Ground-state bootstrap of a soft mode with three components

On the whole of ℝ³, with ħ = 1, H = ½(p_x² + p_y² + p_z²) + V and
  V = 0.5(x² + y² + z²) + 0.5(x² + y² + z²)² + 0.5x − 3xyz.
Bound the ground energy E₀ on both sides.

Bounds, including derived ones, are rounded outwards (lower ones down, upper ones up). Widths and growth factors come from the printed numbers, and keep two significant digits.

Expanded, V = 0.5x⁴ + x²y² + x²z² + 0.5y⁴ + y²z² + 0.5z⁴ − 3xyz + 0.5x² + 0.5y² + 0.5z² + 0.5x. The ground state is invariant under (y, z) → (−y, −z) and (y, z) → (z, y). The partial derivatives of V are
  V_x = 2x³ + 2xy² + 2xz² − 3yz + x + 0.5
  V_y = 2x²y + 2y³ + 2yz² − 3xz + y
  V_z = 2x²z + 2y²z + 2z³ − 3xy + z
Stationarity, ⟨[H, O]⟩ = 0, gives
  O = xp_x: ⟨p_x²⟩ = 2⟨x⁴⟩ + 2⟨x²y²⟩ + 2⟨x²z²⟩ − 3⟨xyz⟩ + ⟨x²⟩ + 0.5⟨x⟩
  O = yp_y: ⟨p_y²⟩ = 2⟨x²y²⟩ + 2⟨y⁴⟩ + 2⟨y²z²⟩ − 3⟨xyz⟩ + ⟨y²⟩
  O = p_x: 2⟨x³⟩ + 2⟨xy²⟩ + 2⟨xz²⟩ − 3⟨yz⟩ + ⟨x⟩ + 0.5 = 0
So E₀ = ⟨ε⟩, with ε = 1.5x⁴ + 3x²y² + 3x²z² + 1.5y⁴ + 3y²z² + 1.5z⁴ − 7.5xyz + x² + y² + z² + 0.75x.

Every state has ⟨O†O⟩ ≥ 0, and the ground state also has ⟨O†[H, O]⟩ ≥ 0, as O cannot lower its energy. For O = ∂_x + W, with a polynomial W, these are ⟨P⟩ ≥ 0 and ⟨N⟩ ≥ 0, where
  P = xV_x + W² − W_x, N = ½V_xx − 2WV_x + 0.5|∇W|², and likewise in the other variables.

From below:
  O = ∂_x + 0.3 + 1.6x − 0.2x² − 0.1y² − 0.6yz − 0.1z²: P₁ = 2.04x⁴ + 2.04x²y² + 0.24x²yz + 2.04x²z² + 0.01y⁴ + 0.12y³z + 0.38y²z² + 0.12yz³ + 0.01z⁴ − 0.64x³ − 0.32xy² − 4.92xyz − 0.32xz² + 3.44x² − 0.06y² − 0.36yz − 0.06z² + 1.86x − 1.51
  O = ∂_y + 1.6y − 0.6xz: P₂ = 2x²y² + 0.36x²z² + 2y⁴ + 2y²z² − 4.92xyz + 3.56y² − 1.6
  O = ∂_z + 1.6z − 0.6xy: P₃ = 0.36x²y² + 2x²z² + 2y²z² + 2z⁴ − 4.92xyz + 3.56z² − 1.6
  ε − 0.5P₁ − 0.5P₂ − 0.5P₃ = 0.48x⁴ + 0.8x²y² − 0.12x²yz + 0.8x²z² + 0.495y⁴ − 0.06y³z + 0.81y²z² − 0.06yz³ + 0.495z⁴ + 0.32x³ + 0.16xy² − 0.12xyz + 0.16xz² − 0.72x² − 0.75y² + 0.18yz − 0.75z² − 0.18x + 2.355
This equals 1.94 + Σ vᵀGv, where the positive pivots of G's Gaussian elimination show that it is a sum of squares:
  v = (z², yz, y², x², x, 1), G = [0.495, −0.03, 0.29, 0.368, 0.08, −0.375; −0.03, 0.23, −0.03, −0.12, −0.06, 0.09; 0.29, −0.03, 0.495, 0.368, 0.08, −0.375; 0.368, −0.12, 0.368, 0.48, 0.16, −0.41; 0.08, −0.06, 0.08, 0.16, 0.1, −0.09; −0.375, 0.09, −0.375, −0.41, −0.09, 0.415], pivots ≈ 0.50, 0.23, 0.32, 0.098, 0.030, 0.011
  v = (xz, xy), G = [0.064, 0.06; 0.06, 0.064], pivots ≈ 0.064, 0.0078
Hence E₀ ≥ 1.94.

From above:
  O = ∂_x + 2.6x: N₄ = −10.4x⁴ − 10.4x²y² − 10.4x²z² + 15.6xyz − 2.2x² + y² + z² − 2.6x + 3.88
  O = ∂_y + 2.6y + 0.1z: N₅ = −10.4x²y² − 0.4x²yz − 10.4y⁴ − 0.4y³z − 10.4y²z² − 0.4yz³ + 15.6xyz + 0.6xz² + x² − 2.2y² − 0.2yz + z² + 3.885
  O = ∂_z + 0.1y + 2.6z: N₆ = −0.4x²yz − 10.4x²z² − 0.4y³z − 10.4y²z² − 0.4yz³ − 10.4z⁴ + 0.6xy² + 15.6xyz + x² + y² − 0.2yz − 2.2z² + 3.885
  −ε − 0.2N₄ − 0.2N₅ − 0.2N₆ + 0.1V_x = 0.58x⁴ + 1.16x²y² + 0.16x²yz + 1.16x²z² + 0.58y⁴ + 0.16y³z + 1.16y²z² + 0.16yz³ + 0.58z⁴ + 0.2x³ + 0.08xy² − 1.86xyz + 0.08xz² − 0.96x² − 0.96y² − 0.22yz − 0.96z² − 0.13x − 2.28
This equals −3.15 + Σ vᵀGv:
  v = (z², yz, y², x², x, 1), G = [0.58, 0.08, 0.23, 0.554, 0.053, −0.65; 0.08, 0.7, 0.08, 0.018, −0.47, −0.11; 0.23, 0.08, 0.58, 0.245, 0.04, −0.48; 0.554, 0.018, 0.245, 0.58, 0.1, −0.66; 0.053, −0.47, 0.04, 0.1, 0.36, −0.065; −0.65, −0.11, −0.48, −0.66, −0.065, 0.87], pivots ≈ 0.58, 0.69, 0.49, 0.044, 0.018, 0.020
  v = (xz, xy, z), G = [0.052, 0.062, −0.013; 0.062, 0.67, −0.46; −0.013, −0.46, 0.34], pivots ≈ 0.052, 0.60, 0.0053
Hence E₀ ≤ 3.15.

Give weight 1 to x, y and z and weight 2 to each momentum. Both conditions, for all O up to a total weight, and stationarity, for products of two such O, form a semidefinite program in the moments. Its least and greatest ⟨H⟩ bound E₀, and its duals are checked exactly. The width between the bounds is relative to the zero-point energy, E₀ − min V ≈ 2.37.

constraints | free moments | lower | upper | width | seconds
⟨V⟩ with position moments only | 13 | −0.1075 | none | — | 0.03
weight 2, without ⟨O†[H, O]⟩ ≥ 0 | 12 | 2.01 | none | — | 0.03
weight 2 (13 operators) | 15 | 2.01 | 2.93 | 0.39 | 0.06
weight 3 (32 operators) | 41 | 2.2563 | 2.293 | 0.015 | 0.2
weight 4 (71 operators) | 80 | 2.261571 | 2.26204 | 2.0×10⁻⁴ | 1
weight 5 (140 operators) | 159 | 2.26159505 | 2.26159545 | 1.7×10⁻⁷ | 9

Trial states give E₀ ≤ 2.295 (Hartree product) and E₀ ≤ 2.26159508 (24 oscillator states a variable). The bootstrap's upper bound passes the first at weight 3.

With constraints left out at weight 4, each bound's distance from the opposite end of the best interval, [2.26159505, 2.26159508], grows by the factor in brackets:

restriction | lower | upper
momenta appear in no product | 2.247 (×610) | 2.80 (×1200)
no O above weight 2 mixes three variables | 2.261565 (×1.2) | 2.2627 (×2.5)
⟨O†O⟩ only without momenta | 2.11 (×6300) | 2.351 (×200)
⟨O†O⟩ only to weight 3 | 2.2600 (×66) | 2.2713 (×22)
no O of weight 4 acts on y or z | 2.2590 (×110) | 2.286 (×55)

The same constraints bound other means. The further columns are uncertified.

mean of | certified at weight 4 | a loose optimum at weight 2, without ⟨O†[H, O]⟩ ≥ 0 | Hartree product state
x | [−0.15037, −0.14996] | −0.14 | −0.14
x² | [0.29251, 0.29281] | 0.33 | 0.28
y² | [0.27313, 0.27344] | 0.32 | 0.26
x²y² | [0.07753, 0.07779] | 0.11 | 0.075
yz | [−0.01423, −0.01389] | −0.024 | 0 within 10⁻⁴
x⁴ | [0.23938, 0.23973] | 0.13 | 0.22
p_x² | [0.94977, 0.95019] | 0.83 | 0.96

The covariance of x² and y² is in [−0.00254, −0.00210], so they are anticorrelated. O = y − z − 0.19xy + 0.19xz − 0.04x²y + 0.04x²z − 0.05y³ + 0.04y²z − 0.04yz² + 0.05z³ has zero mean, ⟨O[H, O]⟩ ≤ 0.9505 and ⟨O²⟩ ≥ 0.5531, so E₁ − E₀ ≤ 1.719 (diagonalization gives 1.715). The harmonic approximation min V + ½Σω, with min V ≈ −0.107 and ω ≈ 0.38, 1.38, 1.57, gives 1.558, which is provably too low.